Slicing a valley into transverse oscillators

(a) A particle in two dimensions has H = −∇² + V with V = x²/2 + (x⁴ + 2)²y² (ħ²/2m = 1). E₀ is its lowest energy. Bound E₀ from below by solving for y at fixed x, and from above by a trial state.
(b) As in (a), with V = 2x² + (x⁴ + 2)²y².
(c) As in (a), with V = 4x² + (x⁴ + 2)²y².

Bounds are rounded outwards (lower ones down, upper ones up). Gaps and percentages come from the rounded numbers as printed.

(a) At fixed x the y oscillator has energy at least x⁴ + 2. So E₀ is at least the lowest level of a particle on the line, for which now V = x⁴ + x²/2 + 2. Its ground state is even, so work on x > 0. For real W(x), integrating ‖ψ′ + Wψ‖² by parts gives H = A†A + U, with A = d/dx + W and U = V + W′ − W² (W(0) = 0 leaves no boundary term). As A†A ≥ 0, E₀ ≥ inf U, and a number lies under U if the difference can be written with no negative term.

With W = ax, U = x⁴ + (1/2 − a²)x² + a + 2, and inf U is largest near a = 1.17. For W = 5x/4,
  W′ = 5/4 and W² = 25x²/16
  U = x⁴ − 17x²/16 + 13/4
  U − 59/20 = x⁴ − 17x²/16 + 3/10 = (x² − 17/32)² + 91/5120 ≥ 0
so E₀ ≥ 59/20 = 2.95.

With W = bx² + ax, U = (1 − b²)x⁴ − 2abx³ + (1/2 − a²)x² + 2bx + a + 2, and inf U is largest near a = 1.13 and b = 0.304. For W = x²/4 + 9x/8,
  W′ = x/2 + 9/8 and W² = x⁴/16 + 9x³/16 + 81x²/64
  U = 15x⁴/16 − 9x³/16 − 49x²/64 + x/2 + 25/8
  U − 25/8 = 15x⁴/16 − 9x³/16 − 49x²/64 + x/2 = x(x − 3/4)²(15x/16 + 25/32) + (31/512)x(x − 1)² + x³/512 ≥ 0
so E₀ ≥ 25/8 = 3.125.

Upper bound, in the plane. Under ψ², let x and y be independent Gaussians with variances α and β, and means 0. The Gaussian has ⟨H⟩ = 1/(4α) + 1/(4β) + α/2 + β(105α⁴ + 12α² + 4), and α = 1/4 and β = 1/4 give E₀ ≤ 1 + 1 + 1/8 + 1321/1024 = 3497/1024 < 3.416.

So 3.125 ≤ E₀ ≤ 3.416, a gap of 8.9% of the zero-point energy. Numerically (uncertified) E₀ ≈ 3.2662. On the same scale the lower bounds 2.950 and 3.125 miss it by 9.7% and 4.3%, and the upper by 4.6%. The problem on the line has its level near 3.2333, so slicing causes 23% of the best lower bound's miss.

(b) At fixed x the y oscillator has energy at least x⁴ + 2. So E₀ is at least the lowest level of a particle on the line, for which now V = x⁴ + 2x² + 2.

With W = ax, U = x⁴ + (2 − a²)x² + a + 2, and inf U is largest near a = 1.62. For W = 5x/3,
  W′ = 5/3 and W² = 25x²/9
  U = x⁴ − 7x²/9 + 11/3
  U − 7/2 = x⁴ − 7x²/9 + 1/6 = (x² − 7/18)² + 5/324 ≥ 0
so E₀ ≥ 7/2 = 3.5.

With W = bx² + ax, U = (1 − b²)x⁴ − 2abx³ + (2 − a²)x² + 2bx + a + 2, and inf U is largest near a = 1.61 and b = 0.213. For W = x²/5 + 8x/5,
  W′ = 2x/5 + 8/5 and W² = x⁴/25 + 16x³/25 + 64x²/25
  U = 24x⁴/25 − 16x³/25 − 14x²/25 + 2x/5 + 18/5
  U − 18/5 = 24x⁴/25 − 16x³/25 − 14x²/25 + 2x/5 = x(x − 2/3)²(24x/25 + 71/150) + (1/6)x(x − 16/15)² ≥ 0
so E₀ ≥ 18/5 = 3.6.

Upper bound, in the plane. The Gaussian has ⟨H⟩ = 1/(4α) + 1/(4β) + 2α + β(105α⁴ + 12α² + 4), and α = 1/4 and β = 1/5 give E₀ ≤ 1 + 5/4 + 1/2 + 1321/1280 = 4841/1280 < 3.783.

So 3.600 ≤ E₀ ≤ 3.783, a gap of 4.9% of the zero-point energy. Numerically (uncertified) E₀ ≈ 3.6998. On the same scale the lower bounds 3.500 and 3.600 miss it by 5.4% and 2.7%, and the upper by 2.2%. The problem on the line has its level near 3.6778, so slicing causes 22% of the best lower bound's miss.

(c) At fixed x the y oscillator has energy at least x⁴ + 2. So E₀ is at least the lowest level of a particle on the line, for which now V = x⁴ + 4x² + 2.

With W = ax, U = x⁴ + (4 − a²)x² + a + 2, and inf U is largest near a = 2.12. For W = 13x/6,
  W′ = 13/6 and W² = 169x²/36
  U = x⁴ − 25x²/36 + 25/6
  U − 1165/288 = x⁴ − 25x²/36 + 35/288 = (x² − 25/72)² + 5/5184 ≥ 0
so E₀ ≥ 1165/288 > 4.045.

With W = bx² + ax, U = (1 − b²)x⁴ − 2abx³ + (4 − a²)x² + 2bx + a + 2, and inf U is largest near a = 2.11 and b = 0.152. For W = 7x²/50 + 53x/25,
  W′ = 7x/25 + 53/25 and W² = 49x⁴/2500 + 371x³/625 + 2809x²/625
  U = 2451x⁴/2500 − 371x³/625 − 309x²/625 + 7x/25 + 103/25
  U − 41/10 = x(x − 2/3)²(2451x/2500 + 446/625) + (8/375)(x − 7/8)² + x/5625 + 11/3000 ≥ 0
so E₀ ≥ 41/10 = 4.1.

Upper bound, in the plane. The Gaussian has ⟨H⟩ = 1/(4α) + 1/(4β) + 4α + β(105α⁴ + 12α² + 4), and α = 1/5 and β = 1/4 give E₀ ≤ 5/4 + 1 + 4/5 + 581/500 = 1053/250 = 4.212.

So 4.100 ≤ E₀ ≤ 4.212, a gap of 2.7% of the zero-point energy. Numerically (uncertified) E₀ ≈ 4.1730. On the same scale the lower bounds 4.045 and 4.100 miss it by 3.1% and 1.7%, and the upper by 0.93%. The problem on the line has its level near 4.1588, so slicing causes 19% of the best lower bound's miss.